A sum of squares for free fermions on a triangle with a tail

The c are fermion operators, and n = c†c. There are N particles. Enclose the lowest eigenvalue E₀ of
  (a) H = 2n₃ − (c†₁c₂ + c†₁c₃ + c†₂c₃ + c†₃c₄ + h.c.); N = 2
  (b) H = n₃ + 3n₄ − (2c†₁c₂ + 2c†₁c₃ + 2c†₂c₃ + 3c†₃c₄ + h.c.); N = 2

Bounds are rounded outwards (lower ones down, upper ones up). Unless stated otherwise, percentages come from the rounded numbers as printed.

(a) The aim is to write the energy as a constant plus squares A†A, whose means cannot be negative. H is unchanged by complex conjugation and the site permutation (1 2). Average the ground state over the group that these generate, and write ≃ between operators that then have equal means. Then H ≃ 2n₃ − 2c†₁c₂ − 4c†₁c₃ − 2c†₃c₄. Take
  A₁ = 5c₂ − 9c₃ + 3c₄
    A₁†A₁ = 25n₂ + 81n₃ + 9n₄ − (45c†₂c₃ − 15c†₂c₄ + 27c†₃c₄ + h.c.) ≃ 25n₁ + 81n₃ + 9n₄ − 90c†₁c₃ + 30c†₁c₄ − 54c†₃c₄
  A₂ = 3c†₃ + 8c†₄
    A₂†A₂ = 73 − 9n₃ − 64n₄ − (24c†₃c₄ + h.c.) ≃ 73 − 9n₃ − 64n₄ − 48c†₃c₄
  A₃ = 5c†₁ + 5c†₂ + 3c†₃ + c†₄
    A₃†A₃ = 60 − 25n₁ − 25n₂ − 9n₃ − n₄ − (25c†₁c₂ + 15c†₁c₃ + 5c†₁c₄ + 15c†₂c₃ + 5c†₂c₄ + 3c†₃c₄ + h.c.) ≃ 60 − 50n₁ − 9n₃ − n₄ − 50c†₁c₂ − 60c†₁c₃ − 20c†₁c₄ − 6c†₃c₄
  (Σn − 2) ≃ −2 + 2n₁ + n₃ + n₄, whose mean is 0
Let W = 2A₁†A₁ + A₂†A₂ + 3A₃†A₃ + 50(Σn − 2), and compare it with the energy term by term:
operator | coefficient in W | in 90H
c†₁c₂ | 3·(−50) = −150 | −180
c†₁c₃ | 2·(−90) + 3·(−60) = −360 | −360
c†₃c₄ | 2·(−54) − 48 + 3·(−6) = −174 | −180
n₃ | 2·81 − 9 + 3·(−9) + 50 = 176 | 180
n₁ | 2·25 + 3·(−50) + 50·2 = 0 | 0
c†₁c₄ | 2·30 + 3·(−20) = 0 | 0
n₄ | 2·9 − 64 + 3·(−1) + 50 = 1 | 0
1 | 73 + 3·60 + 50·(−2) = 153 | 0
So 90H ≃ W − 153 + 4n₃ − n₄ − 30c†₁c₂ − 6c†₃c₄. As ⟨W⟩ ≥ 0 and products of n's have means in [0, 1] and the other terms in [−½, ½], E₀ ≥ (−153 − 1 − 15 − 3)/90 = −86/45 ≥ −1.9112.

For an upper bound, take the state (unnormalized; a ket lists its sites' occupations, and its own creation operators stand in the order of those sites):
  2|1010⟩ + 6|1001⟩ + 2|0110⟩ + 6|0101⟩ + 3|0011⟩ on sites 1, 2, 3 and 4, with ⟨c†₁c₂⟩ = 40/89, ⟨c†₁c₃⟩ = ⟨c†₂c₃⟩ = 18/89, ⟨c†₃c₄⟩ = 24/89, ⟨n₃⟩ = 17/89
This gives −2·(40/89) − 4·(18/89) − 2·(24/89) = −200/89 from the hopping and 2·(17/89) = 34/89 from the site terms. So ⟨H⟩ = −166/89 ≤ −1.8651.

Hence −1.9112 ≤ E₀ ≤ −1.8651, a gap of 2.1% of the energy that the trial state gains by hopping (2.247). Numerically (uncertified) E₀ ≈ −1.8662, so the lower bound has 98% of the slack. Of the unrounded lower bound's slack in the ground state, in shares rounded to add up, the squares in turn hold 4%, 1%, under 1%, and the leftover terms 95%.

(b) Average as before. Then H ≃ n₃ + 3n₄ − 4c†₁c₂ − 8c†₁c₃ − 6c†₃c₄. Take
  A₁ = 4c₁ − 6c₃ + 7c₄
    A₁†A₁ = 16n₁ + 36n₃ + 49n₄ − (24c†₁c₃ − 28c†₁c₄ + 42c†₃c₄ + h.c.) ≃ 16n₁ + 36n₃ + 49n₄ − 48c†₁c₃ + 56c†₁c₄ − 84c†₃c₄
  A₂ = 7c†₁ + 7c†₂ + 8c†₃ + 4c†₄
    A₂†A₂ = 178 − 49n₁ − 49n₂ − 64n₃ − 16n₄ − (49c†₁c₂ + 56c†₁c₃ + 28c†₁c₄ + 56c†₂c₃ + 28c†₂c₄ + 32c†₃c₄ + h.c.) ≃ 178 − 98n₁ − 64n₃ − 16n₄ − 98c†₁c₂ − 224c†₁c₃ − 112c†₁c₄ − 64c†₃c₄
  (Σn − 2) ≃ −2 + 2n₁ + n₃ + n₄, whose mean is 0
Let W = 2A₁†A₁ + A₂†A₂ + 33(Σn − 2):
operator | in W | in 40H
c†₁c₂ | −98 | −160
c†₁c₃ | 2·(−48) − 224 = −320 | −320
c†₃c₄ | 2·(−84) − 64 = −232 | −240
n₃ | 2·36 − 64 + 33 = 41 | 40
n₄ | 2·49 − 16 + 33 = 115 | 120
n₁ | 2·16 − 98 + 33·2 = 0 | 0
c†₁c₄ | 2·56 − 112 = 0 | 0
1 | 178 + 33·(−2) = 112 | 0
So 40H ≃ W − 112 − n₃ + 5n₄ − 62c†₁c₂ − 8c†₃c₄. Thus E₀ ≥ (−112 − 1 − 31 − 4)/40 = −37/10 = −3.7.

For an upper bound, take the state:
  5|1010⟩ + 4|1001⟩ + 5|0110⟩ + 4|0101⟩ + 2|0011⟩ on sites 1, 2, 3 and 4, with ⟨c†₁c₂⟩ = 41/86, ⟨c†₁c₃⟩ = ⟨c†₂c₃⟩ = 4/43, ⟨c†₃c₄⟩ = 20/43, ⟨n₃⟩ = 27/43, ⟨n₄⟩ = 18/43
This gives −4·(41/86) − 8·(4/43) − 6·(20/43) = −234/43 from the hopping and 27/43 + 3·(18/43) = 81/43 from the site terms. So ⟨H⟩ = −153/43 ≤ −3.5581.

Hence −3.7 ≤ E₀ ≤ −3.5581, a gap of 2.6% of the energy that the trial state gains by hopping (5.442). Numerically E₀ ≈ −3.5655, so the lower bound has 95% of the slack. The squares hold 12%, 1%, and the leftover terms 87%.